Weighted cluster bounds for the t–J model on a branched chain with four sites per cell at n = 1/2

Spin-½ electrons move on an infinite one-dimensional lattice with sites A, B, C and D in each cell, and the operators c are projected so that no site is doubly occupied. Each cell's bonds, with the far end's cell offset in brackets, are of four types:
  α: A–C
  β: A–D
  γ: B–D
  δ: D–D(1)
Coordination numbers are 2 for A, 1 for B and C, and 4 for D.

  H = Σ_bonds [−t T_ij + J(S_i·S_j − (1/4) n_i n_j)],

with T_ij = Σ_σ (c†_iσ c_jσ + h.c.), n_i = n_i↑ + n_i↓ and S_i the spin at i. Here t = 1 and J = 0.4. There are n = 1/2 electrons per site, or 2 per cell, and e is the ground-state energy per site. How well do clusters of 2 to 10 sites bound e from below?

Bounds are rounded outwards (lower ones down, upper ones up). Gaps and percentages come from the printed numbers.

Single bonds. First write H as a sum of two-site operators h.
  α, 1 per cell (1 = A, 2 = C): h = −T_12 + 0.4 S_1·S_2 − 0.1 n_1 n_2. With N = 0 to 2 electrons the lowest levels are 0, −1 and −0.4.
  β, 1 per cell (1 = A, 2 = D): the same h as α.
  γ, 1 per cell (1 = B, 2 = D): the same h as α.
  δ, 1 per cell (1 = D, 2 = D): the same h as α.
The minima add, so e ≥ [−1 − 1 − 1 − 1]/4 = −1.0000.

Upper bounds come from trial states. Uncorrelated sites, filled at random, have energy −0.025. A Fermi sea with one fixed spin direction on each site (a net spin of 0.25 per site) gives e ≤ −0.60446. Matrix-product states of bond dimension 16, 40 and 100 give e ≤ −0.64680, −0.64899 and −0.64911. A gap is the distance from a lower bound to −0.64911, relative to the energy −0.025 + 0.64911 = 0.62411 gained over the uncorrelated sites.

Anderson's clusters. Averaging a ground state over the lattice's symmetries keeps its energy and gives equivalent terms equal means. So if a cluster operator h has the same total coefficient, for each type of term, as one cell of H − μ Σ n_i, then 4e − 2μ = ⟨h⟩, which is at least the lowest level λ of h over all sectors of particle number and Sᶻ. Each bound has its own best μ, and a cluster's means refer to a mixture of the lowest states of h with the right density. Several clusters (I, II, …) may share h, and then their λ add. In equal sharing, each of them counts once for every symmetric copy that it has per cell. The table gives the lower bound on e when each total is shared equally, and when the shares are optimized. Sites are named by position, so B1 is site B of cell 1.
row | sites | bonds | largest sector | equal weights | optimized | gap | seconds
(a) | A0 B0 D0; A0 C0 D0; A0 D0 D1 | 1β 1γ; 1α 1β; 1β 1δ | 6 | −0.83399 | −0.82496 | 28% | 0.1
(b) | A0 C0 D0; B0 D0 D1 | 1α 1β; 1γ 1δ | 6 | −0.76539 | −0.76357 | 18% | <0.1
(c) | A0 B0 C0 D0; A0 B0 D0 D1 | 1α 1β 1γ; 1β 1γ 1δ | 12 | −0.78587 | −0.74968 | 16% | 0.1
(d) | A0 B0 C0 D0; A0 C0 D0 D1 | 1α 1β 1γ; 1α 1β 1δ | 12 | −0.82550 | −0.82358 | 28% | <0.1
(e) | A0 B0 C0 D0 D1 | 1α 1β 1γ 1δ | 30 | −0.71119 | −0.71077 | 9.9% | <0.1
(f) | A0 B0 C0 D0 A1 D1 | 1α 2β 1γ 1δ | 90 | −0.75303 | −0.70766 | 9.4% | 0.1
(g) | D0 A1 B1 C1 D1 D2 | 1α 1β 1γ 2δ | 90 | −0.68949 | −0.68647 | 6.0% | 0.1
(h) | A0 B0 C0 D0 A1 B1 D1 | 1α 2β 2γ 1δ | 210 | −0.70903 | −0.69520 | 7.4% | 0.3
(i) | B0 D0 A1 B1 C1 D1 D2 | 1α 1β 2γ 2δ | 210 | −0.68645 | −0.67009 | 3.4% | 0.2
(j) | A0 B0 C0 D0 A1 B1 C1 D1 | 2α 2β 2γ 1δ | 560 | −0.69289 | −0.69289 | 7.0% | 0.1
(k) | A0 C0 D0 A1 B1 C1 D1 D2 | 2α 2β 1γ 2δ | 560 | −0.69373 | −0.68184 | 5.2% | 0.6
(l) | A0 B0 C0 D0 A1 B1 C1 D1 D2 | 2α 2β 2γ 2δ | 1680 | −0.67965 | −0.66451 | 2.5% | 3
(m) | D0 A1 B1 C1 D1 A2 B2 D2 D3 | 1α 2β 2γ 3δ | 1680 | −0.70138 | −0.66474 | 2.5% | 3
(n) | A0 B0 C0 D0 A1 B1 C1 D1 A2 D2 | 2α 3β 2γ 2δ | 4200 | −0.70493 | −0.66451 | 2.5% | 100
(o) | D0 A1 B1 C1 D1 A2 B2 C2 D2 D3 | 2α 2β 2γ 3δ | 4200 | −0.67046 | −0.65723 | 1.3% | 6
With equal weights (c), (d), (f), (h), (j), (k), (m) and (n) each lose to some smaller cluster. Optimized, (i) with 7 sites beats every equal-weight row.

Number the sites as listed, from 1. Row (b) has bonds α 12, β 13 in I and γ 12, δ 23 in II. Its optimized weights, at μ = −0.33, round to
  h on I = −T_12 − T_13 + 0.4 S_1·S_2 + 0.4 S_1·S_3 − 0.1 n_1 n_2 − 0.1 n_1 n_3 + 0.33 n_1 + 0.33 n_2 + 0.08 n_3.
  h on II = −T_12 − T_23 + 0.4 S_1·S_2 + 0.4 S_2·S_3 − 0.1 n_1 n_2 − 0.1 n_2 n_3 + 0.33 n_1 + 0.13 n_2 + 0.12 n_3.
With 0, 1, 2, … electrons the lowest levels are about 0.00, −1.154, −1.155, 0.14 on I; 0.00, −1.241, −1.239, −0.02 on II. The proved minima give e ≥ [−1.15504 − 1.24115 − 0.33 × 2]/4 ≥ −0.76405. A separate certificate, not shown, has less rounded coefficients, and its own minima over all particle numbers give −0.76357.

Row (e) has bonds α 13, β 14, γ 24, δ 45. Its optimized weights, at μ = −0.18, round to
  h = −T_13 − T_14 − T_24 − T_45 + 0.4 S_1·S_3 + 0.4 S_1·S_4 + 0.4 S_2·S_4 + 0.4 S_4·S_5 − 0.1 n_1 n_3 − 0.1 n_1 n_4 − 0.1 n_2 n_4 − 0.1 n_4 n_5 + 0.18 n_1 + 0.18 n_2 + 0.18 n_3 + 0.16 n_4 + 0.02 n_5.
The levels are about 0.00, −1.70, −2.483, −2.483, −1.80, −0.42. The proved minimum gives e ≥ [−2.48312 − 0.18 × 2]/4 = −0.71078. A separate certificate with less rounded coefficients gives −0.71077.

Row (f) has bonds α 13, β 14 56, γ 24, δ 46. Its optimized weights, at μ = −0.2, round to
  h = −T_13 − 0.93 T_14 − 0.07 T_56 − T_24 − T_46 + 0.4 S_1·S_3 + 0.25 S_1·S_4 + 0.15 S_5·S_6 + 0.4 S_2·S_4 + 0.4 S_4·S_6 − 0.1 n_1 n_3 + 0.02 n_1 n_4 − 0.12 n_5 n_6 − 0.1 n_2 n_4 − 0.1 n_4 n_6 + 0.12 n_1 + 0.08 n_5 + 0.2 n_2 + 0.2 n_3 + 0.06 n_4 + 0.14 n_6.
The levels are about 0.00, −1.69, −2.432, −2.431, −2.428, −1.76, −0.40. The proved minimum gives e ≥ [−2.43161 − 0.2 × 2]/4 ≥ −0.70791. A separate certificate with less rounded coefficients gives −0.70766.

Row (g) has bonds α 24, β 25, γ 35, δ 15 56. In its certificate, at μ = −0.04, h is the sum over rows of the coefficient times the average of the operators.
operators | equal share | mean at equal shares (uncertified) | optimized coefficient, rounded
n_i on D, total 0.04:
  n_1, n_6 | 2/3 | 0.47 | −0.23
  n_5 | 1/3 | 0.56 | 0.27
The terms that leave no choice add −T_24 − T_25 − T_35 − (T_15 + T_56)/2 + 0.4 S_2·S_4 − 0.1 n_2 n_4 + 0.4 S_2·S_5 − 0.1 n_2 n_5 + 0.4 S_3·S_5 − 0.1 n_3 n_5 + 0.4(S_1·S_5 + S_5·S_6)/2 − 0.1(n_1 n_5 + n_5 n_6)/2 + 0.04 n_2 + 0.04 n_3 + 0.04 n_4.
The levels are about 0.00, −1.62, −2.45, −2.666, −2.667, −2.18, −0.94. The proved minimum gives e ≥ [−2.66696 − 0.04 × 2]/4 = −0.68674. A separate certificate with less rounded coefficients gives −0.68647. Equal weights let ⟨n_5⟩ exceed ⟨n_1⟩ by 0.09, and the optimum brings both to about 0.50.

Reweighting (g) gains 0.00302, or 7.5% of its gap at equal weights.

The gap 0.03736 of (g) splits among the terms of H by the difference of their uncertified means:
term | coefficient per site | mean in the bound | in the best trial state | part of the gap
T_ij on α bonds | −0.25 | 0.8862 | 0.8815 | 0.0012
T_ij on β bonds | −0.25 | 0.4237 | 0.4304 | −0.0017
T_ij on γ bonds | −0.25 | 0.7146 | 0.7610 | −0.0116
T_ij on δ bonds | −0.25 | 0.5557 | 0.3459 | 0.0525
S_i·S_j on α bonds | 0.1 | −0.0148 | −0.0346 | −0.0020
n_i n_j on α bonds | −0.025 | 0.0737 | 0.0568 | 0.0004
S_i·S_j on β bonds | 0.1 | −0.0382 | −0.1436 | −0.0105
n_i n_j on β bonds | −0.025 | 0.2242 | 0.2552 | −0.0008
S_i·S_j on γ bonds | 0.1 | −0.0780 | −0.0487 | 0.0029
n_i n_j on γ bonds | −0.025 | 0.1198 | 0.1104 | 0.0002
S_i·S_j on δ bonds | 0.1 | −0.1274 | −0.0425 | 0.0085
n_i n_j on δ bonds | −0.025 | 0.2052 | 0.2771 | −0.0018
These approximate parts add up to 0.0373.

Result: −0.65723 ≤ e ≤ −0.64911, a gap of 1.3%. The lower bound comes from row (o), by a separate certificate that is not shown. The best mean-field energy found, −0.60446, is too high by 0.04465 to 0.05277.